A biaxial molecular magnet of spin 6 in a tilted field: bounds from sums of squares

A giant spin has the anisotropy D S_z² + E′(S_x² − S_y²), with D = −1 and E′ = −0.1, so that z is its easy axis and y its hard one. The Zeeman field is (3, 0, 1.2). On the 13 states of S = 6, with [S_x, S_y] = iS_z,
H = −0.1 S_x² + 0.1 S_y² − S_z² − 3 S_x − 1.2 S_z.
Bound the lowest eigenvalue E.

Bounds are rounded outwards (lower ones down, upper ones up). Gaps and percentages come from the printed numbers, unless stated otherwise.

A coherent state along the unit vector n has ⟨S_x²⟩ = 33 n_x² + 3, so ⟨H⟩ = −3.3 n_x² + 3.3 n_y² − 33 n_z² − 18 n_x − 7.2 n_z − 3. At n = (0.27, 0, √0.9271), E ≤ −45.6274. At the unrounded minimum the curvatures of ⟨H⟩/S are 10.429 and 13.346, so harmonic fluctuations would lower its −45.62749 by (√13.346 − √10.429)²/4, to −45.67240 (uncertified). With m the projection on the unrounded best n, the states m = 5 and 4 lie 11.9 and 22.0 above m = 6, and |⟨6|H|4⟩| ≈ 1.08. Mixing m ≥ 4 gives E ≤ −45.68042, m ≥ 2 gives E ≤ −45.68146 and m ≥ −2 gives E ≤ −45.68150.

Berezin–Lieb. H is an integral over coherent-state projectors, which resolve the identity, of a function found by S_x → 7 n_x and S_x² → 7·7.5 n_x² − 3.5. So E is at least that function's minimum on the sphere. The function is −5.25 n_x² + 5.25 n_y² − 52.5 n_z² − 21 n_x − 8.4 n_z + 3.5. Adding 56.805 (n² − 1) and completing squares, E ≥ 3.5 − 56.805 − 10.5²/51.555 − 4.2²/4.305 ≥ −59.5411.

Real squares. Adding 1.095 times the Casimir S_x² + S_y² + S_z² = 42 gives H + 45.99 = 0.995 S_x² + 1.195 S_y² + 0.095 S_z² − 3 S_x − 1.2 S_z. Completing each square, E ≥ −45.99 − 1.5²/0.995 − 0.6²/0.095 ≥ −52.0408. Equality would need the sharp values S_x ≈ 1.51, S_y = 0 and S_z ≈ 6.32, against ΔS_x ΔS_y ≥ |⟨S_z⟩|/2 ≈ 3.16.

Complex squares are positive too, and bring in the commutators:
A = 0.9164 S_x + 1.01074 iS_y − 1.497435, A†A = 0.83978896 S_x² + 1.0215953476 S_y² − 2.744498868 S_x − 0.926242136 S_z + 2.242311579225,
B = 0.0164 S_z − 0.00513 iS_y − 0.09463, B†B = 0.0000263169 S_y² + 0.00026896 S_z² − 0.000084132 S_x − 0.003103864 S_z + 0.0089548369.
With 1.0164 times the Casimir,
H + 42.6888 = 0.9164 S_x² + 1.1164 S_y² + 0.0164 S_z² − 3 S_x − 1.2 S_z = A†A/0.9164 + B†B/0.0164 + r S_y² − 1.497435²/0.9164 − 0.09463²/0.0164,
where r = 1.1164 − 1.01074²/0.9164 − 0.00513²/0.0164 ≈ 3.4×10⁻⁶ > 0. So E ≥ −42.6888 − 1.497435²/0.9164 − 0.09463²/0.0164 ≥ −45.68170.

Diagonalization gives E ≤ −45.681501, which is about 0.0540 below the best coherent state's −45.62749. Gaps are shares of that 0.0540. The ground state's unrounded moments give ⟨A†A/0.9164⟩ ≈ 1.2×10⁻⁶, ⟨B†B/0.0164⟩ ≈ 0.00018 and ⟨r S_y²⟩ ≈ 8.8×10⁻⁶. The harmonic estimate is too high by 17%. The best sums of squares of polynomials of degree d in the spin give these bounds, beside the (uncertified) moments of their dual solutions. Each row has its own certificate, which isn't printed, so d = 1 can beat the rounded squares above.
d | operators | E ≥ | gap | ⟨S_x²⟩ | ⟨S_y²⟩ | ⟨S_z²⟩ | ⟨S_x⟩ | ⟨S_z⟩ | time
1 | 4 | −45.681688 | 0.35% | 5.85 | 2.62 | 33.53 | 1.63 | 5.77 | 20 ms
2 | 9 | −45.681503 | 0.0037% | 5.85 | 2.62 | 33.53 | 1.63 | 5.77 | 50 ms
exact | – | −45.681502 | – | 5.85 | 2.62 | 33.53 | 1.63 | 5.77 | –

For other spins, with the linear terms multiplied by S/6, the energy, that scale and each method's gap are below. The row S = 6 uses the figures above, and the others unrounded ones.
S | E ≤ | scale | Berezin–Lieb | real squares | d = 1 | d = 2
3 | −11.4938 | 0.0339 | 21925% | 9316% | 3310% | 3.5%
6 | −45.6815 | 0.0540 | 25666% | 11776% | 0.35% | 0.0037%
12 | −182.2327 | 0.0990 | 27001% | 12899% | 0.54% | ≤0.01%
24 | −728.0158 | 0.190 | 27562% | 13444% | 0.35% | ≤0.01%